18 strictly correlated electrons in a Gaussian dot

In the continuous plane, 18 electrons have a density ρ ∝ exp(−r²). Pairs at distance d repel with w = 1/√(d² + 1). V is the least mean repulsion of any plan, a joint distribution of the 18 positions with density ρ.

Bounds on V are rounded outwards (lower ones down, upper ones up), and percentages come from the printed numbers.

A first bound uses only ∫r²ρ = 18·1 = 18. As Σ_{i<j} d² = 18Σ|r_i|² − |Σr_i|², the mean d² of the 153 pairs is at most (2/17)·18 ≈ 2.12, and since w is falling and convex in d², V is at least 153 times w at that d²: V ≥ 86.6.

Upper bounds. The mean number N(r) within r is 1, 2, … at r = 0.239, 0.343, 0.427, 0.501, 0.570, 0.637, 0.702, 0.767, 0.833, 0.901, 0.972, 1.05, 1.13, 1.23, 1.34, 1.48, 1.70. Cut ρ into 1800 thin annuli of equal weight, deal them into 100 equally likely configurations, optimize each one's angles and rotate it at random. Placing electrons at N(r) = t, 1 + t, 2 + t, … for 0 < t < 1 gives V ≤ 97.4115, the zigzag t, 2 − t, 2 + t, 4 − t, 4 + t, … gives 97.3899, and annealing the deal gives 97.3878 (11 s).

Lower bounds. Suppose w ≥ g = u(r) + u(r′) + Σ_{l≤L} K_l(r, r′) cos lθ at all radii and mutual angles θ, where each kernel K_l is positive semidefinite. Summed over all pairs and self-pairs, its term is a sum of squared multipole moments, which average at least those of ρ (zero for l > 0). So V ≥ 17∫ρu + ½∬ρρK₀ − ½Σ∫ρK_l(r, r). A semidefinite program finds g in 20 radial splines, and interval arithmetic checks it everywhere, lowering it slightly where needed. Gaps to the best plan are relative to its repulsion:
L | unknowns | V ≥ | gap | time | g at r = r′ = 0.83
0 | 210 | 79.2018 | 19% | 5 s | 0.516
1 | 420 | 93.3828 | 4.1% | 9 s | 0.648 + 0.174 cos θ
2 | 630 | 96.3841 | 1.0% | 11 s | 0.684 + 0.211 cos θ + 0.043 cos 2θ
3 | 840 | 97.1248 | 0.27% | 12 s | 0.695 + 0.221 cos θ + 0.051 cos 2θ + 0.011 cos 3θ
4 | 1050 | 97.3166 | 0.073% | 12 s | 0.698 + 0.225 cos θ + 0.053 cos 2θ + 0.013 cos 3θ + 0.003 cos 4θ
6 | 1470 | 97.3747 | 0.013% | 18 s | 0.699 + 0.226 cos θ + 0.054 cos 2θ + 0.014 cos 3θ + 0.004 cos 4θ + 0.001 cos 5θ
8 | 1890 | 97.3764 | 0.012% | 26 s | 0.699 + 0.226 cos θ + 0.054 cos 2θ + 0.014 cos 3θ + 0.004 cos 4θ + 0.001 cos 5θ
Terms of g under 0.0005 in size are left out.

So 97.3764 ≤ V ≤ 97.3878. What follows is uncertified.

The bound's derivative approximates the Kantorovich potential v = δV/δρ; a trap −v would balance the repulsion. The last three columns are averages over the best plan, for an electron at r and for the count within r:
r | N(r) | ρ | v − v(2.1) | outward force | distance to nearest neighbour | count's variance
0.11 | 0.22 | 5.7 | 5.70 | 0.54 | 0.37 | 0.2
0.18 | 0.57 | 5.5 | 5.65 | 0.87 | 0.37 | 0.2
0.38 | 2.42 | 5.0 | 5.38 | 1.8 | 0.41 | 0.3
0.52 | 4.26 | 4.4 | 5.09 | 2.3 | 0.40 | 0.5
0.65 | 6.20 | 3.8 | 4.76 | 2.8 | 0.44 | 0.3
0.77 | 8.05 | 3.2 | 4.41 | 3.1 | 0.50 | 0.5
0.9 | 9.99 | 2.5 | 3.99 | 3.4 | 0.52 | 0.3
1 | 11.38 | 2.1 | 3.65 | 3.5 | 0.52 | 0.6
1.2 | 13.74 | 1.4 | 2.92 | 3.7 | 0.65 | 0.3
1.4 | 15.46 | 0.81 | 2.19 | 3.6 | 0.82 | 0.4
1.8 | 17.30 | 0.22 | 0.855 | 3.1 | 1.1 | 0.2
2.1 | 17.78 | 0.070 | 0 | 2.6 | 1.4 | 0.2

How closely the rounded series for g follow w at r = r′ = 0.83 (rounded and not yet lowered, they can slightly exceed it):
θ | w | L = 1 | L = 2 | L = 4 | L = 8
15° | 0.977 | 0.816 | 0.925 | 0.972 | 0.976
30° | 0.919 | 0.799 | 0.888 | 0.918 | 0.919
45° | 0.844 | 0.771 | 0.833 | 0.845 | 0.844
60° | 0.769 | 0.735 | 0.768 | 0.770 | 0.770
75° | 0.703 | 0.693 | 0.701 | 0.703 | 0.704
90° | 0.649 | 0.648 | 0.641 | 0.648 | 0.649
105° | 0.605 | 0.603 | 0.592 | 0.605 | 0.605
120° | 0.571 | 0.561 | 0.557 | 0.571 | 0.571
150° | 0.529 | 0.497 | 0.523 | 0.528 | 0.529
180° | 0.516 | 0.474 | 0.516 | 0.516 | 0.516

Each program's dual is a relaxed pair distribution. In any plan 18 + 2⟨Σ_{i<j} cos lθ⟩ is a mean square, but these distributions need to keep it nonnegative only for l ≤ L:
l | L = 1 | L = 2 | L = 4 | L = 8 | plan
1 | 1.3 | 0.3 | 0.4 | 0.3 | 0.2
2 | −281 | 4 | 0.7 | 1.0 | 0.8
3 | 69 | −269 | 4 | 1.6 | 1.8
4 | 303 | 77 | 7 | 9 | 5
5 | −62 | 50 | −184 | 6 | 6
6 | −242 | 272 | 87 | 6 | 7